The head of the 3 ← 0 band of ²⁸Si⁸⁰Se

For the ¹Σ⁺ state of ²⁸Si⁸⁰Se, let ρ = r/(2.082 Å) > 0 be the scaled bond length and z = 1 − 1/ρ. At rotational quantum number J, in cm⁻¹,

H_J = 0.1877(−d²/dρ² + J(J + 1)/ρ²) + V, V = 443000z² − 447000z³ − 768000z⁴ − 416000z⁵ + 31000000z⁶.

The constant B = 0.1877 belongs to the reduced mass 20.722 u. V was fitted to CCSD(T)/def2-TZVPP energies from 1.87 to 2.36 Å (rms error 2 cm⁻¹ about its unrounded minimum) and made to keep a single well outside that range; the rounded numbers define H_J.

Its eigenvalues are E(v, J), v = 0, 1, …. The R branch has lines R(J) = E(3, J + 1) − E(0, J). Find a J at which they stop rising and turn back, and prove it. All claims are about this model, not about experiment.

Bounds, including derived ones, are rounded outwards (lower ones down, upper ones up). Widths come from the rounded bounds, not all of which are printed.

An uncertified grid solution has rotational constants B₀ = 0.187331 and B₃ = 0.185094. With m = J + 1 the lines are then near 1707.24 + 0.372425m − 0.002237m², highest at J ≈ 82.2. The centrifugal term −4Dm³, with D = 0.1877²/443000 = 7.95×10⁻⁸, moves this to 80.8, and the grid's own lines peak at J = 80. A proof needs opposite signs for

R(80) − R(79) = E(3, 81) − E(3, 80) − E(0, 80) + E(0, 79),
R(81) − R(80) = E(3, 82) − E(3, 81) − E(0, 81) + E(0, 80).

Upper bounds alone decide neither. Sharp lower bounds up to v = 3 need a rough one on v = 4. Sturm's theorem gives V ≥ 373000(z − 0.0013)² − 4 on z < 1. This Kratzer potential has the exact levels 373000·0.9987²·(1 − g/n²) − 4, with g = 373000/0.1877 = 1987213.64 and n = v + ½ + √(g + (J + ½)²). Hence E(4, 79) ≥ 3528.1 (n = 1416.425596), E(4, 80) ≥ 3557.6 (n = 1416.482255), E(4, 81) ≥ 3587.4 (n = 1416.539620) and E(4, 82) ≥ 3617.6 (n = 1416.597691).

At J = 81, the 4 functions ρ^(1521.4 + k) exp(−1510ρ), k = 0, 1, 2, 3, have Ritz values θ = 1528.5450, 2096.5402, 2660.7794, 3221.4091, rounded up. The residuals (H − θᵢ)φᵢ of the Ritz vectors have the Gram matrix

G ≈ [2.81648, −21.6876, −2.15533, 3.78633; −21.6876, 169.149, −10.7235, −7.71445; −2.15533, −10.7235, 438.216, −36.7465; 3.78633, −7.71445, −36.7465, 857.885].

The distances to 3587.4 are d = 2058.86, 1490.86, 926.621, 365.991. Lehmann's lower bounds are the eigenvalues of the matrix form of Temple's formula,

θᵢδᵢⱼ − Gᵢⱼ/√(dᵢdⱼ) ≈ [1528.5436, 0.0124, 0.0016, −0.0044; 0.0124, 2096.4267, 0.0091, 0.0104; 0.0016, 0.0091, 2660.3065, 0.0631; −0.0044, 0.0104, 0.0631, 3219.0650],

namely E(0, 81) ≥ 1528.5435, E(1, 81) ≥ 2096.4266, E(2, 81) ≥ 2660.3064 and E(3, 81) ≥ 3219.0650.

The table's first two rows take their upper bounds from ρ^1521.4 to ρ^1524.4, times exp(−1510ρ), and each later row adds one power at either end. Widths of enclosures are relative to 2B = 0.3754, the spacing of lines near the band's origin. Bounds that are not printed are kept to 7 decimals. Lehmann's times leave out optimizing the Kratzer potential and the exponents.

lower bounds | width of E(0, 81) | width of E(3, 81) | R(80) − R(79) | R(81) − R(80) | time
Kratzer | 8180% | 41200% | [−186, 186] | [−186, 186] | 200 ms
Lehmann, 4 functions | 0.40% | 624% | [−2.4, 2.4] | [−2.4, 2.4] | 20 ms
Lehmann, 6 functions | 0.0011% | 620% | [−2.4, 2.4] | [−2.4, 2.4] | 30 ms
Lehmann, 8 functions | 2.7×10⁻⁵% | 0.46% | [0.0026, 0.0061] | [−0.0021, 0.0015] | 30 ms
Lehmann, 10 functions | 2.7×10⁻⁵% | 0.020% | [0.00428, 0.00444] | [−0.00042, −0.00025] | 40 ms
Lehmann, 12 functions | 2.7×10⁻⁵% | 0.00011% | [0.0043642, 0.0043651] | [−0.0003306, −0.0003296] | 50 ms

Both signs are first decided with 10 functions. The last row gives

J | E(0, J) | E(3, J + 1) | R(J)
79 | [1468.5560135, 1468.5560136] | [3191.0765127, 3191.0765130] | [1722.5204991, 1722.5204995]
80 | [1498.3656284, 1498.3656285] | [3220.8904922, 3220.8904926] | [1722.5248637, 1722.5248642]
81 | [1528.5437030, 1528.5437031] | [3251.0682367, 3251.0682371] | [1722.5245336, 1722.5245341]

So the R branch of ²⁸Si⁸⁰Se turns back at J = 80, about 15.3 cm⁻¹ above the band's origin. The rigid estimate 82.2 is 2 lines too late, and the corrected one, 80.8, is 1 line too late.

Gaps and ratios use the printed bounds unless stated. Intermediate decimals and uncertified values are each rounded from full precision, but the formula for the lines and both estimates of J use the printed constants.